An acceptor in a spherical valence band without spin–orbit coupling under uniaxial strain

The Luttinger parameters are γ₁ = 1 and γ₂ = γ₃ = 0.4. With spin-1 matrices J, in effective atomic units, H = 1.3p² − 1.2(p·J)² − J_z² − 1/r. Enclose E, the lowest level with F_z = L_z + J_z = 1 and odd parity, in the 3D continuum.

Bounds are rounded outwards (lower ones down, upper ones up). Gaps and percentages come from the printed numbers.

The bands' inverse masses are 0.2 and 2.6. At p = 0 the states J_z = 1, 0, −1 have energies −1, 0 and −1, so the lowest edge is E₀ = −1. The kinetic energy is ½p·Gp for a 9×9 matrix G, whose symmetric choice has eigenvalues −1 (×3), 1.4 (×5) and 5. The momenta commute, so 1.2iε_abc J_c can be added to G_ab for free, which makes them 0.2 (×8) and 7.4.

The kinetic energy is at least 0.1p², and the sector's lowest Coulomb level has n = 2, so E ≥ −1/(2·0.2·2²) − 1 ≥ −1.6250. From above, the trial function r e^(−λr) with nℓ, m, spin = 2p, 0, 1 has ⟨H⟩ = 0.34λ² − 0.5λ − 1, and λ = 0.74 gives E ≤ −1.1838.

To prove E ≥ ε, show that H − ε has no negative eigenvalue. For a share t of the kinetic energy, write H − ε = [t(p² + λ²)/2 − 1/r] + W. The bracket is diagonal in the Sturmians, which are Coulomb functions with the common exponent λ and ⟨1/r⟩ = 1. Its entries are tλn − 1, with n = radial nodes + ℓ + 1, so only the first few are negative. W is a sum of squares ‖Xψ‖². Projecting each Xψ on a few Sturmians can only lower it, and leaves a finite matrix (Bazley–Fox).

Take t = 0.19, λ = 2.6 and ε = −1.6423, so that W = ½p·(G − 0.19)p + diag(0.0001, 1.0001, 0.0001). Drop the last term, which is positive. Let c₁ to c₉ be ψ's coefficients on (nℓ, m, spin) = (2p, 1, 0), (2p, 0, 1), (3p, 1, 0), (3p, 0, 1), (4p, 1, 0), (4p, 0, 1), (4f, 2, −1), (4f, 1, 0), (4f, 0, 1). The bracket is nonnegative on all others, and on these it gives
  −0.012c₁² − 0.012c₂² + 0.482c₃² + 0.482c₄² + 0.976c₅² + 0.976c₆² + 0.976c₇² + 0.976c₈² + 0.976c₉².
Projected on n ≤ 3, the term in p·(G − t)p adds
  1.063(c₁ + (45/46)c₂ + 0.004076c₃ − 0.3136c₅ − (9√10/92)c₆ + (45√3/46)c₇ − (9√15/23)c₈ + (27√10/92)c₉)²
  + 0.04572(c₂ − 0.09272c₃ + 0.09478c₄ − 0.05864c₅ − 0.2563c₆ + (45√3/91)c₇ − (18√15/91)c₈ + 0.4691c₉)²
  + 0.01259(c₃ + (3/94)c₄ + (√10/5)c₅ + 0.02018c₆ − (8√3/47)c₇ + 0.2637c₈ − 0.1615c₉)²
  + 0.01258(c₄ + (√10/5)c₆ − (16√3/97)c₇ + 0.2555c₈ − 0.1565c₉)²
  + 0.006500(c₅)²
  + 0.006500(c₆)²
  + 0.05166(c₇ − 0.5568c₈ + 0.3410c₉)²
  + 0.02921(c₈ − 0.2036c₉)²
  + 0.02193(c₉)².
The sum has the diagonal 1.05, 1.05, 0.495, 0.495, 1.09, 1.09, 4.12, 3.49, 1.93. Eliminating c₉ down to c₁ gives the pivots 1.93, 2.28, 1.70, 1.00, 1.00, 0.495, 0.495, 0.144, 0.021. With no negative pivots, E ≥ −1.6423.

Now every square is projected on n ≤ N + 1 and ℓ ≤ max ℓ + 1. The upper bound is Rayleigh–Ritz's on n ≤ N, with its own λ, and both are checked in interval arithmetic.
N | max ℓ | functions | λ | t | lower | upper | gap/binding | seconds, given λ
2 | 1 | 2 | 2.3 | 0.194 | −1.516 | −1.22 | 0.62 | 0.09
3 | 2 | 4 | 2.2 | 0.198 | −1.493 | −1.27 | 0.47 | 0.1
4 | 3 | 9 | 2.2 | 0.198 | −1.4821 | −1.466 | 0.034 | 0.1
6 | 5 | 22 | 2.2 | 0.198 | −1.47956 | −1.4781 | 0.0030 | 0.1
8 | 6 | 38 | 2.2 | 0.198 | −1.479340 | −1.47889 | 9.4e-4 | 0.1
11 | 7 | 74 | 2.2 | 0.198 | −1.479290 | −1.479240 | 1.0e-4 | 0.1
15 | 8 | 118 | 2.2 | 0.198 | −1.4792766 | −1.4792630 | 2.8e-5 | 0.2
21 | 9 | 220 | 2.2 | 0.198 | −1.47927342 | −1.47927205 | 2.9e-6 | 0.4
29 | 11 | 386 | 2.2 | 0.198 | −1.47927273 | −1.47927251 | 4.6e-7 | 0.8
The binding energy obeys 0.47927251 ≤ E₀ − E ≤ 0.47927273, and relative gaps use its lower end. The earlier lower bounds fall short of the best upper one by 30% (heaviest mass) and 34% (the worked projection).

Keeping only the lowest angular momenta, at N = 15 and the same λ, with t searched afresh:
max ℓ | its weight in ψ at N = 29 (uncertified) | lower | upper
1 | 0.8600 | −1.513 | −1.28
3 | 0.1356 | −1.4807 | −1.4733
5 | 0.0042 | −1.479325 | −1.47906

The best Ritz function's moments (uncertified), with the first trial's in brackets, are ⟨1/r⟩ ≈ 1.04 (0.370), ⟨r⟩ ≈ 1.28 (3.38), ⟨p²⟩ ≈ 5.00 (0.548), ⟨J_z⟩ ≈ 0.745 (1.00) and ⟨J_z²⟩ ≈ 0.961 (1.00).

Varying the coefficient of J_z²:
coefficient of J_z² | E₀ | binding at least | at most
0 | 0 | 0.62499 | 0.62504
−0.5 | −0.5 | 0.50908 | 0.50910
−1 | −1 | 0.47927 | 0.47928
−2 | −2 | 0.45473 | 0.45474
−4 | −4 | 0.43583 | 0.43585

The sector's lowest level of H + gJ_z² is concave in g, and its slope is the mean ⟨J_z²⟩. So the chords between lower bounds at ±g and E ≤ −1.47927251 enclose that mean.
g | lower at g | lower at −g | mean ≥ | ≤
0.3 | −1.19397803 | −1.76934808 | 0.950 | 0.967
0.03 | −1.45047422 | −1.50811662 | 0.9599 | 0.9615
0.003 | −1.47639079 | −1.48215523 | 0.96057 | 0.96091